Is Seidl's plan optimal for three electrons with a softened Coulomb repulsion?

On a continuous line, the unit cells from x = 0 to 12 have constant densities ρ = A 0.05, B 0.05, C 0.05, D 0.1, E 0.1, F 0.15, G 0.2, H 0.25, J 0.35, K 0.45, L 0.55, M 0.7. Pairs at distance d repel with w = 1/√(d² + 6.25). V is the least mean repulsion of any plan, a joint distribution of the 3 positions with density ρ.

Bounds on V are rounded outwards (lower ones down, upper ones up), and percentages come from the printed numbers. Numbers after “at least” are rounded down, and those after “within” up, as is the constant κ.

With ∫xρ = 26.1 and ∫x²ρ = 250.10, the mean d² of a pair is at most (250.10 − 681.21/3) ≈ 23.0, which would need a fixed centre of mass. As w is falling and convex in d², V ≥ 0.554.

The running totals of ρ are 0.05, 0.1, 0.15, 0.25, 0.35, 0.5, 0.7, 0.95, 1.3, 1.75, 2.3, 3. Seidl's plan puts particles where they reach t, t + 1 and t + 2, for t uniform in (0, 1), moving linearly through
t | positions | repulsion, at the unrounded positions
0 | 0, 8.14, 10.45 | 0.504
0.05 | 1, 8.29, 10.55 | 0.528
0.1 | 2, 8.43, 10.64 | 0.556
0.15 | 3, 8.57, 10.73 | 0.590
0.25 | 4, 8.86, 10.91 | 0.628
0.3 | 4.5, 9, 11 | 0.650
0.35 | 5, 9.11, 11.07 | 0.675
0.5 | 6, 9.44, 11.29 | 0.728
0.7 | 7, 9.89, 11.57 | 0.786
0.75 | 7.2, 10, 11.64 | 0.797
0.95 | 8, 10.36, 11.93 | 0.844
1 | 8.14, 10.45, 12 | 0.851
Integrating over t gives V ≤ 0.7097427. The plan would be optimal if w were convex in d, but w is concave below d ≈ 1.77. The tangent at d = 3.19 stays under w down to 0, and using it on that stretch makes w convex and gives V ≥ 0.6985003. The two differ because neighbours come within 1.55.

A plan on cell centres becomes a continuous one, with the same distances, when all particles slide together across their cells. This one gives V ≤ 0.7189:
probability | cells | d | repulsion, rounded
0.05 | AJL | 8, 10, 2 | 0.1193 + 0.0970 + 0.3123 = 0.5286
0.05 | BJL | 7, 9, 2 | 0.1345 + 0.1071 + 0.3123 = 0.5539
0.05 | CJL | 6, 8, 2 | 0.1538 + 0.1193 + 0.3123 = 0.5854
0.1 | DJL | 5, 7, 2 | 0.1789 + 0.1345 + 0.3123 = 0.6257
0.1 | EKM | 5, 7, 2 | 0.1789 + 0.1345 + 0.3123 = 0.6257
0.15 | FKM | 4, 6, 2 | 0.2120 + 0.1538 + 0.3123 = 0.6781
0.2 | GKM | 3, 5, 2 | 0.2561 + 0.1789 + 0.3123 = 0.7473
0.05 | HLL | 3, 3, 0 | 0.2561 + 0.2561 + 0.4000 = 0.9122
0.2 | HLM | 3, 4, 1 | 0.2561 + 0.2120 + 0.3714 = 0.8395
0.05 | JJM | 0, 3, 3 | 0.4000 + 0.2561 + 0.2561 = 0.9122

For a lower bound, take any plan and round each coordinate up or down at random, independently and without bias, to a mesh of spacing h. That adds a variance of h²/6 on average, so if w″ ≤ κ the repulsion rises by at most κh²/6 for each pair, or κh²/2 in all. Here w″ peaks at d² = 9.375, and κ = 0.013 suffices. Whatever the plan, each cell's weight goes equally to its ends, giving node occupations m. So for any potential u on the nodes, the rounded plan costs at least the mesh bound, Σmu + min(repulsion − Σu), minimized over all their configurations. For h = 1, with an optimal u rounded:
x = 0, 1, 2, 3, 4, 5, 6, 7, 8, 9, 10, 11, 12: m = 0.025, 0.05, 0.05, 0.075, 0.1, 0.125, 0.175, 0.225, 0.3, 0.4, 0.5, 0.625, 0.35; u = 0, 0.0236, 0.0529, 0.0845, 0.1248, 0.1772, 0.2463, 0.3235, 0.4129, 0.4499, 0.4648, 0.4031, 0.3109
Rounded down, Σmu is 1.05766 and the minimum is −0.35204, with particles at 4, 9 and 11.

Finer meshes, with upper bounds from sliding plans across cells of side h (the best of which stands for V in gap/V), give
h | nodes | mesh bound | κh²/2, rounded up | V ≥ | V ≤ | gap/V | time
1 | 13 | 0.7056 | 0.0065 | 0.6991 | 0.7189 | 2.8% | 0.02 s
1/2 | 25 | 0.7088 | 0.0017 | 0.7071 | 0.7115 | 0.62% | 0.02 s
1/4 | 49 | 0.70918 | 0.00041 | 0.70877 | 0.71004 | 0.18% | 0.03 s
1/8 | 97 | 0.709401 | 0.000102 | 0.709299 | 0.709553 | 0.036% | 0.09 s
1/16 | 193 | 0.709419 | 0.000026 | 0.709393 | 0.709466 | 0.010% | 0.6 s
1/32 | 385 | 0.7094291 | 0.0000064 | 0.7094227 | 0.7094399 | 0.0024% | 4 s

In the finest mesh plan, particles can coincide, and the centre of mass has variance 1.1, against 1.2 in Seidl's. A particle's mean distance to its nearest neighbour, by its cell, is (uncertified)
cell | A | B | C | D | E | F | G | H | J | K | L | M
Seidl's plan | 7.71 | 6.86 | 6.00 | 5.21 | 4.49 | 3.78 | 3.17 | 2.63 | 2.18 | 1.82 | 1.90 | 1.74
mesh plan | 7.71 | 6.86 | 6.00 | 5.21 | 4.49 | 3.78 | 3.34 | 2.52 | 2.26 | 1.91 | 1.61 | 1.87

The best of these bounds are 0.7094227 ≤ V ≤ 0.7094399, so Seidl's plan is too high by at least 0.042%. Changing the range in w = 1/√(d² + s), and taking the better of the mesh h = 1/16 and the bounds from Seidl's plan:
s | V ≥ | V ≤ | Seidl's plan | which is
1 | 0.9270 | 0.9271 | 0.9271 | optimal, as the tangent at d = 1.28 leaves w unchanged at all its distances
2.25 | 0.85199 | 0.85211 | 0.85211 | within 0.015%, but not proved optimal
16 | 0.54977 | 0.54981 | 0.55199 | too high by at least 0.39%
56.25 | 0.34979 | 0.34980 | 0.35227 | too high by at least 0.70%